OH⁸⁺ at a bond length of 0.5: a moment bootstrap for the energy, and which identities to add

An electron moves around two fixed nuclei on the z axis: A, of charge 8, at z = −0.25, and B, of charge 1, at z = 0.25. Its distances are a from A and b from B. E is the ground-state energy. In atomic units, without the constant Coulomb energy between A and B,
  H = −∇²/2 + V, with V = −8/a − 1/b.
A large variational calculation gives E ≈ −34.0069 (computed), and the continuum starts at 0. The task is to prove a lower bound without a basis set.

The configurations are |a − b| ≤ 0.5 ≤ a + b. Let c = (a² + b² − 0.25)/(2ab), the cosine of the angle between the directions to A and B. The lowest state is unique and has no nodes, so it is a function of a and b. With Δ = ∇²,
  |∇a|² = 1, |∇b|² = 1, ∇a·∇b = c, Δa = 2/a, Δb = 2/b.

Let ψ be the lowest state, ⟨X⟩ the mean of X with weight |ψ|², and g = ∇ ln ψ. For any function f, ⟨f(H − E)⟩ = 0, which after integrating by parts reads
  ⟨f|g|²/2 + f(V − E) − Δf/4⟩ = 0.
For any vector field Y, integrating by parts gives
  ⟨Y·g + div Y/2⟩ = 0,
where div(h∇v) = ∇h·∇v + hΔv. Here Y and ∇f must stay bounded near the charges, have no jumps, and grow at most like a power, so that no boundary term is left. The bootstrap keeps a few of these identities, forgets that they come from a wave function, and allows any probability distribution of the configuration and of g that satisfies them. The bound is the lowest energy of any allowed distribution. An identity that this distribution already satisfies can't improve it alone. One that it violates may not either, if other distributions tie with it. To prove a bound, add the identities with multipliers, so that f and Y become sums. Completing the square in g gives
  ⟨f(V − E) − Δf/4 + div Y/2 − |Y|²/(2f)⟩ ≤ 0, provided that f ≥ 0.
So if the function in these brackets is nowhere negative with E₀ in place of E, then (E − E₀)⟨f⟩ ≥ 0, and E ≥ E₀. “Proved” means that this was verified rigorously for all configurations by Bernstein subdivision. Proved bounds are rounded down, and the gaps and their percentages come from the bounds and E as printed. Limits are for ε → 0⁺, and a vanishing probability can still add to a mean that is large there. The distributions are rounded, so they meet even the kept identities only to within about 3% of their terms.

Each round scans a list of 28 simple identities for single additions, taking each f with its matching Y. It also looks for groups, by adding all the identities up to some degree and, if they gain, dropping the least useful in turn. It sets aside additions that gain too little, are numerically doubtful, or would bring more than 6 new identities or 17 in all. Of the rest it keeps the one with the largest estimate of ln(old gap/new gap)/(n + 1), even if another has a better bound. Here n is the number of identities added, and the gap is to the computed E. Any other additions shown are picked afterwards, and only if their bounds are worse and don't nearly tie. The tests on the distributions also come afterwards, and play no part in the choice.

Start with (1), (2) and (3):
  (1) f = 1: ⟨|g|²⟩/2 − 8⟨1/a⟩ − ⟨1/b⟩ − E = 0.
  (2) Y = ∇a: ⟨∇a·g⟩ + ⟨1/a⟩ = 0.
  (3) Y = ∇b: ⟨∇b·g⟩ + ⟨1/b⟩ = 0.
With f = 1 and Y = 8∇a + ∇b, E ≥ −40.5 is proved, which leaves a gap of 6.5 to the computed E.
The allowed distribution with the lowest energy is about this one (computed), which no wave function has:
  probability 1 at a = 0.2, b = 0.7 (on the axis, on the side of A), with g = −8∇a − ∇b
  probability 7.6ε at a = 0.5 + ε, b = ε (at B), with g = −8∇a − ∇b
  probability 4ε at a = ε, b = 0.5 + ε (at A), with g = −8∇a − ∇b

Round 1. Some of the candidate identities, tested on this distribution with E = −40.5:
  (4) f = a²: ⟨a²|g|²⟩/2 − 3/2 − ⟨a²/b⟩ − 8⟨a⟩ − E⟨a²⟩ = 0.
    Here the left side is 1.62 − 1.50 − 1.96 − 1.60 + 1.62 ≈ −1.82.
  (5) Y = a²∇b: ⟨a²∇b·g⟩ + ⟨a²/b⟩ + ⟨ac⟩ = 0.
    Here the left side is −0.36 + 1.96 + 0.20 ≈ 1.80.
  (6) f = b²: ⟨b²|g|²⟩/2 − 3/2 − 8⟨b²/a⟩ − ⟨b⟩ − E⟨b²⟩ = 0.
    Here the left side is 19.8 − 1.5 − 27.6 − 0.7 + 19.8 ≈ 9.8.
  (7) Y = b²∇a: ⟨b²∇a·g⟩ + ⟨b²/a⟩ + ⟨bc⟩ = 0.
    Here the left side is −4.41 + 3.45 + 0.70 ≈ −0.26.
  (8) Y = b²∇b: ⟨b²∇b·g⟩ + 2⟨b⟩ = 0.
    Here the left side is −4.41 + 1.40 ≈ −3.01.
  (9) Y = a²∇a: ⟨a²∇a·g⟩ + 2⟨a⟩ = 0.
    Here the left side is −0.360 + 0.400 ≈ 0.040.
  (10) f = ab²: ⟨ab²|g|²⟩/2 − 3⟨a⟩/2 − ⟨b²/a⟩/2 − ⟨ab⟩ − 8⟨b²⟩ − ⟨bc⟩ − E⟨ab²⟩ = 0.
    Here the left side is 3.97 − 0.30 − 1.73 − 0.14 − 3.92 − 0.70 + 3.97 ≈ 1.15.
  (11) Y = ab²∇a: ⟨ab²∇a·g⟩ + 3⟨b²⟩/2 + ⟨abc⟩ = 0.
    Here the left side is −0.882 + 0.735 + 0.140 ≈ −0.007.
  (12) Y = ab²∇b: ⟨ab²∇b·g⟩ + 2⟨ab⟩ + ⟨b²c⟩/2 = 0.
    Here the left side is −0.882 + 0.280 + 0.245 ≈ −0.357.
  (13) f = b: ⟨b|g|²⟩/2 − ⟨1/b⟩/2 − 1 − 8⟨b/a⟩ − E⟨b⟩ = 0.
    Here the left side is 28.4 − 4.5 − 1.0 − 44.0 + 28.4 ≈ 7.3.
  (14) Y = b∇a: ⟨b∇a·g⟩ + ⟨b/a⟩ + ⟨c⟩/2 = 0.
    Here the left side is −6.30 + 5.50 + 0.50 ≈ −0.30.
  (15) Y = b∇b: ⟨b∇b·g⟩ + 3/2 = 0.
    Here the left side is −6.30 + 1.50 ≈ −4.80.
  (16) f = a: ⟨a|g|²⟩/2 − ⟨1/a⟩/2 − 8 − ⟨a/b⟩ − E⟨a⟩ = 0.
    Here the left side is 8.10 − 4.50 − 8.00 − 4.09 + 8.10 ≈ −0.39.
  (17) Y = a∇a: ⟨a∇a·g⟩ + 3/2 = 0.
    Here the left side is −1.80 + 1.50 ≈ −0.30.
  (18) Y = a∇b: ⟨a∇b·g⟩ + ⟨a/b⟩ + ⟨c⟩/2 = 0.
    Here the left side is −1.80 + 4.09 + 0.50 ≈ 2.79.
Adding identities to those kept so far would give (computed):
  (6), (7) and (8): E ≥ −35.9
  (4), (5) and (9): E ≥ −34.4
  (10), (11) and (12): no gain (meaning under about 1% of what is left to gain)
  (13), (14) and (15): E ≥ −34.9
  (16), (17) and (18): E ≥ −35.2
Keep (4), (5) and (9). Leaving one of them out would give, for example (computed):
  (4) and (5) alone: E ≥ −34.6
  (4) and (9) alone: no gain
With f = 1 + 0.03a² and Y = (8.004 − 3.7a²)∇a + (0.06 + 3.8a²)∇b, E ≥ −34.4 is proved, which leaves a gap of 0.39.

Round 2. Some of the candidate identities:
  (19) f = a²b: ⟨a²b|g|²⟩/2 − ⟨a²/b⟩/2 − 3⟨b⟩/2 − ⟨a²⟩ − 8⟨ab⟩ − ⟨ac⟩ − E⟨a²b⟩ = 0.
  (20) Y = a²b∇a: ⟨a²b∇a·g⟩ + 2⟨ab⟩ + ⟨a²c⟩/2 = 0.
  (21) Y = a²b∇b: ⟨a²b∇b·g⟩ + 3⟨a²⟩/2 + ⟨abc⟩ = 0.
Adding identities to those kept so far would give (computed):
  (16), (17) and (18): E ≥ −34.35
  (19), (20) and (21): E ≥ −34.17
  (15): E ≥ −34.35
Keep (19), (20) and (21). Leaving one of them out would give, for example (computed):
  (19) and (20) alone: E ≥ −34.26
  (19) and (21) alone: E ≥ −34.29
With f = 1 − 0.305a² + 0.14a²b and Y = (8 − 6.2a² + 5a²b)∇a + (0.081 + 4a² − 4.4a²b)∇b, E ≥ −34.171 is proved, which leaves a gap of 0.16.
The allowed distribution with the lowest energy is about this one (computed), which no wave function has:
  probability 0.528 at a = 0.136, b = 0.636 (on the axis, on the side of A), with g = −7.98∇a − 0.1∇b
  probability 0.36 at a = 0.195, b = 0.305 (between A and B, on the side of A), with g = −7.9∇a − 0.18∇b
  probability 0.1 at a = 0.3, b = 0.64 (on the side of A), with g = −7.88∇a − 0.19∇b
  probability 0.012 at a = 1.06, b = 0.56 (on the axis, on the side of B), with g = −5.61∇a − 2.42∇b
  probability 1.9ε at a = ε, b = 0.5 + ε (at A), with g = −8∇a − 0.081∇b

Round 3. Some of the candidate identities, tested on this distribution with E = −34.171:
  (15) as above.
    Here the left side is −2.26 + 1.50 ≈ −0.76.
  (22) Y = b³∇a: ⟨b³∇a·g⟩ + ⟨b³/a⟩ + 3⟨b²c⟩/2 = 0.
    Here the left side is −1.40 + 1.38 + 0.32 ≈ 0.30.
  (17) as above.
    Here the left side is −1.46 + 1.50 ≈ 0.04.
Adding identities to those kept so far would give (computed):
  (15): E ≥ −34.131
  (22): E ≥ −34.042
  (17): E ≥ −34.159
Keep (22). With f = 1 − 0.296a² + 0.92a²b and Y = (7.9004 − 5.5a² + 13a²b + 0.8b³)∇a + (0.1023 + 3.8a² − 6.6a²b)∇b, E ≥ −34.044 is proved, which leaves a gap of 0.037.
The allowed distribution with the lowest energy is about this one (computed), which no wave function has:
  probability 0.759 at a = 0.145, b = 0.532 (on the side of A), with g = −8.02∇a − 0.11∇b
  probability 0.11 at a = 0.44, b = 0.71 (on the side of A), with g = −8.33∇a + 0.065∇b
  probability 0.098 at a = 0.24, b = 0.26 (between A and B, on the side of A), with g = −7.82∇a − 0.22∇b
  probability 0.021 at a = 0.01, b = 0.49 (between A and B, on the side of A), with g = −7.99∇a − 0.1∇b
  probability 0.007 at a = 0.68, b = 0.18 (on the axis, on the side of B), with g = −6.86∇a − 1.4∇b
  probability 0.005 at a = 0.4, b = 0.9 (on the axis, on the side of A), with g = −8.73∇a + 0.22∇b
  probability 0.012ε at a = 0.5 + ε, b = ε (at B), with g = −7.05∇a − 1.1∇b

Round 4. Some of the candidate identities, tested on this distribution with E = −34.044:
  (13) as above.
    Here the left side is 17.1 − 1.0 − 1.0 − 32.9 + 17.8 ≈ 0.0.
  (18) as above.
    Here the left side is −0.483 + 0.401 + 0.119 ≈ 0.037.
  (16) as above.
    Here the left side is 6.16 − 4.01 − 8.00 − 0.40 + 6.43 ≈ 0.18.
  (17) as above.
    Here the left side is −1.52 + 1.50 ≈ −0.02.
  (14) as above.
    Here the left side is −4.22 + 4.11 + 0.12 ≈ 0.01.
  (15) as above.
    Here the left side is −1.41 + 1.50 ≈ 0.09.
Adding identities to those kept so far would give (computed):
  (13), (16) and (18): E ≥ −34.029
  (16), (17) and (18): E ≥ −34.032
  (18): E ≥ −34.038
  (13), (14) and (15): E ≥ −34.041
Keep (13), (16) and (18). Leaving one of them out would give, for example (computed):
  (13) and (18) alone: E ≥ −34.038
  (13) and (16) alone: E ≥ −34.039
With f = 1 + 0.08a + 0.02b − 0.8648a² + 0.66a²b and Y = (8.05332 − 9.6a² + 9.5a²b + 0.54b³)∇a + (0.067 + 0.36a + 2.68a² − 4.6a²b)∇b, E ≥ −34.03 is proved, which leaves a gap of 0.023.

Round 5. Some of the candidate identities:
  (23) Y = ab∇a: ⟨ab∇a·g⟩ + 3⟨b⟩/2 + ⟨ac⟩/2 = 0.
  (24) f = ab: ⟨ab|g|²⟩/2 − ⟨a/b⟩/2 − ⟨b/a⟩/2 − ⟨a⟩ − 8⟨b⟩ − ⟨c⟩/2 − E⟨ab⟩ = 0.
Adding identities to those kept so far would give (computed):
  (23): E ≥ −34.0236
  (15): E ≥ −34.0281
  (14): E ≥ −34.0287
  (24): E ≥ −34.0233
  (17): E ≥ −34.0286
Keep (24). With f = 1 + 0.16a + 0.056b − 1.3279a² − 0.2ab + 1.824a²b and Y = (8.2128 − 13.1a² + 18a²b + 0.34b³)∇a + (0.0468 + 0.6a + 2.46a² − 3.3a²b)∇b, E ≥ −34.0239 is proved, which leaves a gap of 0.017.

Round 6. Some of the candidate identities:
  (25) Y = ab∇b: ⟨ab∇b·g⟩ + 3⟨a⟩/2 + ⟨bc⟩/2 = 0.
Adding identities to those kept so far would give (computed):
  (17): E ≥ −34.0230
  (6), (8) and (15): E ≥ −34.0194
  (23): no gain
  (25): no gain
  (15): no gain
Keep (6), (8) and (15). Leaving one of them out would give, for example (computed):
  (8) and (15) alone: E ≥ −34.0197
  (6) and (15) alone: E ≥ −34.0205
With f = 1 + 0.16a + 0.05b − 1.3739a² − 0.2ab − 0.02b² + 1.88a²b and Y = (8.17282 − 13.38a² + 18.3a²b + 0.14b³)∇a + (0.0762 + 0.5a − 0.1b + 2.49a² + 0.06b² − 3.01a²b)∇b, E ≥ −34.0199 is proved, which leaves a gap of 0.013.

With 17 identities, the gap is 0.20% of the first one, and 0.038% of the binding energy.